Three-index conditions on a few orbitals: LiBH, (3e, 7o)

The model geometry is linear, with these bond lengths in Å: Li–B 2.07; B–H 1.22. H is the Coulomb Hamiltonian of 3 electrons in the 7 natural orbitals of a ²B₁ CASSCF/6-31G solution, with 3 inner orbitals (3 a₁) kept full. This finite model is defined by its integrals in double precision, and its lower bounds say nothing about the continuum.

Orbitals (C2v labels; main atomic weights; outer means beyond the valence shells):
1 (a₁): σ(Li–B); B 2s 54%, B 2p 25%
2 (b₁): π(Li–B); B 2p 86%, Li 2p 13%
3 (b₂): B 2pπ
4 (a₁): σ*(Li–B); Li 2s 51%, B 2s 16%, non-valence 14%
5 (b₁): π*(Li–B); Li 2p 67%, B 2p 13%, non-valence 20%
6 (a₁): σ*(B–H); H 1s 31%, B 2p 24%, non-valence 28%
7 (b₂): partly outer π

The determinant Φ with occupations |2100000⟩ and unpaired spins up lies at −32.5849 hartree. E is H's lowest doublet eigenvalue, in millihartree (mEh) from there, and −E will be called the correlation energy. On which orbitals must T1 and T2′ be imposed to mend the DQG lower bound?

Energy bounds are rounded outwards (lower ones down, upper ones up). The gaps and percentages that follow come from the printed numbers, and are rounded up where marked ≤.

⟨H⟩ is linear in the one- and two-electron density matrices (the moments), so its minimum under conditions that every state obeys is a lower bound, here certified in interval arithmetic. The minimizing moments are called the optimum. With annihilators a, occupations n = a†a and their total N, ⟨B†B⟩ ≥ 0 for any linear combination B of monomials aa (D), a†a† (Q) or a†a (G). For aaa (T1) or a†aa (T2), the three-electron terms cancel in ⟨B†B + BB†⟩ ≥ 0. T2′ is ⟨B†B + CC†⟩ ≥ 0, where C is of type a†aa and B adds single annihilators to it. With S_z = S = 1/2, the sum rules are ⟨X(N↑ − 2)⟩ = ⟨X(N↓ − 1)⟩ = ⟨XS₊⟩ = 0 for X = 1 or a†a.

Full CI (28 ²B₁ functions) gives a state Ψ with the leading weights |2100000⟩ 0.959, |0120000⟩ 0.018, |1001100⟩ 0.011, |0102000⟩ 0.0061, |1100010⟩ 0.0019, |1101000⟩ 0.0013 and occupations 1.933, 0.989, 0.035, 0.025, 0.014, 0.003, 0.000. Ψ proves E ≤ −29.6466 and is numerically exact, so a lower bound's gap to that is its own slack. DQG gives E ≥ −30.113 in 0.3 s, a gap of 0.4664 mEh, or 1.6% of the correlation energy.

Restricted to k orbitals, T1 and T2′ are matrices with one row for each operator, or C(2k,3) + 2k C(2k,2) + 2k rows. The DQG optimum, with (uncertified) occupations 1.931, 0.979, 0.045, 0.026, 0.014, 0.004, 0.001, violates them by over 10⁻⁵ on 1 of the 21 pairs, 10 of the 35 triples and 30 of the 35 quadruples of orbitals. An eigenvalue is the least value of a condition's mean square over B with coefficients of norm 1. Each line below adds the conditions on one of the most violated sets to DQG, or on all sets of a size at once, as separate matrices.
orbitals | rows | lowest eigenvalue | E ≥ | DQG gap closed
{2,3} | 32 | −0.00076 | −30.107 | 1.3%
{2,3,7} | 116 | −0.00096 | −30.092 | 4.5%
{2,3,5} | 116 | −0.00076 | −30.107 | 1.3%
{1,2,3} | 116 | −0.00076 | −30.107 | 1.3%
{2,3,5,7} | 288 | −0.0012 | −30.024 | 19%
{1,2,3,4} | 288 | −0.00098 | −30.084 | 6.2%
{1,2,4,5} | 288 | −0.00098 | −30.007 | 23%
{2,3,4,7} | 288 | −0.00096 | −30.092 | 4.5%
all pairs | 672 | – | −30.107 | 1.3%
all triples | 4060 | – | −30.066 | 10%

Now grow the best of those quadruples, 1 [σ(Li–B)], 2 [π(Li–B)], 4 [σ*(Li–B)] and 5 [π*(Li–B)], by adding each time the orbital that exposes the lowest eigenvalue. The DQG optimum violates T2′ on the set. Take B₁ = a†₁↓a₅↑a₄↑, B₂ = a†₂↓a₄↑a₁↑ and B₃ = a†₅↓a₄↑a₁↑ (braces are anticommutators).
rounded mean of | Ψ | DQG
{B₁†, B₁} = (1−n₁↓)n₄↑n₅↑ + n₁↓(1−n₄↑)(1−n₅↑) = n₁↓ − n₁↓n₄↑ − n₁↓n₅↑ + n₄↑n₅↑ | 0.95964 | 0.95901
{B₂†, B₂} = n₁↑(1−n₂↓)n₄↑ + (1−n₁↑)n₂↓(1−n₄↑) | 0.00206 | 0.00165
{B₃†, B₃} = n₁↑n₄↑(1−n₅↓) + (1−n₁↑)(1−n₄↑)n₅↓ | 0.00150 | 0.00071
{B₁†, B₂} = −[n₄↑ + (1−n₄↑)]a†₂↓a†₅↑a₁↓a₁↑ = −a†₂↓a†₅↑a₁↓a₁↑ | 0.02857 | 0.02889
{B₁†, B₃} = [n₄↑ + (1−n₄↑)]a†₅↑a†₅↓a₁↓a₁↑ = a†₅↑a†₅↓a₁↓a₁↑ | −0.02442 | −0.02380
{B₂†, B₃} = −[n₁↑n₄↑ − (1−n₁↑)(1−n₄↑)]a†₅↓a₂↓ = (1 − n₁↑ − n₄↑)a†₅↓a₂↓ | 0.00030 | 0.00026
For B = B₁ − 11B₂ + 16B₃, the last column gives ⟨B†B + BB†⟩ = 0.95901 + 121×0.00165 + 256×0.00071 − 22×0.02889 − 32×0.02380 − 352×0.00026 = −0.14828, against 0.07732 in Ψ. With 288 rows on {1,2,4,5} (0.4 s), E ≥ −30.007: 23% of the DQG gap is closed.

Adding orbital 3, 6 or 7 would expose an eigenvalue of −0.0013, −0.00057 or −0.00009, so 3 [B 2pπ] is next. The previous optimum violates T2′ on the enlarged set. Take B₁ = a†₃↓a₂↑a₁↑, B₂ = a†₁↓a₃↑a₂↑ and B₃ = a†₃↓a₅↑a₄↑, with {B₂†, B₃} = 0.
rounded mean of | Ψ | optimum
{B₁†, B₁} = n₁↑n₂↑(1−n₃↓) + (1−n₁↑)(1−n₂↑)n₃↓ = n₃↓ + n₁↑n₂↑ − n₁↑n₃↓ − n₂↑n₃↓ | 0.95997 | 0.95007
{B₂†, B₂} = (1−n₁↓)n₂↑n₃↑ + n₁↓(1−n₂↑)(1−n₃↑) | 0.02013 | 0.02021
{B₃†, B₃} = (1−n₃↓)n₄↑n₅↑ + n₃↓(1−n₄↑)(1−n₅↑) | 0.02022 | 0.02008
{B₁†, B₂} = [n₂↑ + (1−n₂↑)]a†₁↑a†₁↓a₃↓a₃↑ = a†₁↑a†₁↓a₃↓a₃↑ | −0.12971 | −0.12993
{B₁†, B₃} = [(1−n₃↓) + n₃↓]a†₁↑a†₂↑a₅↑a₄↑ = a†₁↑a†₂↑a₅↑a₄↑ | 0.04953 | 0.05063
For B = 2B₁ + 12B₂ − 5B₃, the last column gives ⟨B†B + BB†⟩ = 4×0.95007 + 144×0.02021 + 25×0.02008 − 48×0.12993 − 20×0.05063 = −0.03672, against 0.02742 in Ψ. With 580 rows on {1,2,3,4,5} (0.7 s), E ≥ −29.921: 41% of the DQG gap is closed.

Adding orbital 6 or 7 would expose an eigenvalue of −0.00044 or −0.00086, so 7 [partly outer π] is next. The previous optimum violates T2′ on the enlarged set. Take B₁ = a†₇↓a₃↑a₂↑ and B₂ = a†₃↓a₅↑a₃↑.
rounded mean of | Ψ | optimum
{B₁†, B₁} = n₂↑n₃↑(1−n₇↓) + (1−n₂↑)(1−n₃↑)n₇↓ = n₇↓ + n₂↑n₃↑ − n₂↑n₇↓ − n₃↑n₇↓ | 0.01754 | 0.01794
{B₂†, B₂} = n₃↑(1−n₃↓)n₅↑ + (1−n₃↑)n₃↓(1−n₅↑) | 0.00015 | 0.00009
{B₁†, B₂} = [n₃↑ + (1−n₃↑)]a†₂↑a†₃↓a₇↓a₅↑ = a†₂↑a†₃↓a₇↓a₅↑ | −0.00161 | −0.00216
In the last column the cross term's size exceeds the Cauchy–Schwarz limit √(0.01794×0.00009) = 0.00127. For B = B₁ + 6B₂, ⟨B†B + BB†⟩ = 0.01794 + 36×0.00009 − 12×0.00216 = −0.00474, against 0.00362 in Ψ. With 1,024 rows on {1,2,3,4,5,7} (1.3 s), E ≥ −29.7471: 78% of the DQG gap is closed.

Orbital 6 [σ*(B–H)] comes last. The previous optimum violates T2′ on the enlarged set. Take B₁ = a†₄↓a₆↑a₅↑, B₂ = a†₆↓a₅↑a₄↑ and B₃ = a†₆↓a₆↑a₂↑.
rounded mean of | Ψ | optimum
{B₁†, B₁} = (1−n₄↓)n₅↑n₆↑ + n₄↓(1−n₅↑)(1−n₆↑) = n₄↓ − n₄↓n₅↑ − n₄↓n₆↑ + n₅↑n₆↑ | 0.00632 | 0.00645
{B₂†, B₂} = n₄↑n₅↑(1−n₆↓) + (1−n₄↑)(1−n₅↑)n₆↓ | 0.00345 | 0.00348
{B₃†, B₃} = n₂↑n₆↑(1−n₆↓) + (1−n₂↑)(1−n₆↑)n₆↓ | 0.00054 | 0.00044
{B₁†, B₂} = [n₅↑ + (1−n₅↑)]a†₆↑a†₆↓a₄↓a₄↑ = a†₆↑a†₆↓a₄↓a₄↑ | 0.00165 | 0.00167
{B₁†, B₃} = −[n₆↑ + (1−n₆↑)]a†₅↑a†₆↓a₄↓a₂↑ = −a†₅↑a†₆↓a₄↓a₂↑ | −0.00046 | −0.00058
{B₂†, B₃} = [(1−n₆↓) + n₆↓]a†₄↑a†₅↑a₆↑a₂↑ = a†₄↑a†₅↑a₆↑a₂↑ | 0.00091 | 0.00108
For B = B₁ − 2B₂ + 4B₃, the last column gives ⟨B†B + BB†⟩ = 0.00645 + 4×0.00348 + 16×0.00044 − 4×0.00167 − 8×0.00058 − 16×0.00108 = −0.00119, against 0.00392 in Ψ. With 1,652 rows on {1,2,3,4,5,6,7} (3.1 s), E ≥ −29.6467: 99.98% of the DQG gap is closed, and 0.0001 mEh (≤ 0.00034% of the correlation energy) is left.

Leaving one orbital out loses part of the full gain, from DQG to T1 and T2′ on all orbitals:
orbital | occupation in Ψ | E ≥ | share of the full gain lost
1 [σ(Li–B)] | 1.933 | −29.925 | 60%
2 [π(Li–B)] | 0.989 | −29.928 | 60%
3 [B 2pπ] | 0.035 | −29.8078 | 35%
4 [σ*(Li–B)] | 0.025 | −29.895 | 53%
5 [π*(Li–B)] | 0.014 | −29.908 | 56%
6 [σ*(B–H)] | 0.003 | −29.7471 | 22%
7 [partly outer π] | 0.000 | −29.7896 | 31%

So 6 of the 7 orbitals, with 62% of the rows, bring 78% of what all 7 gain.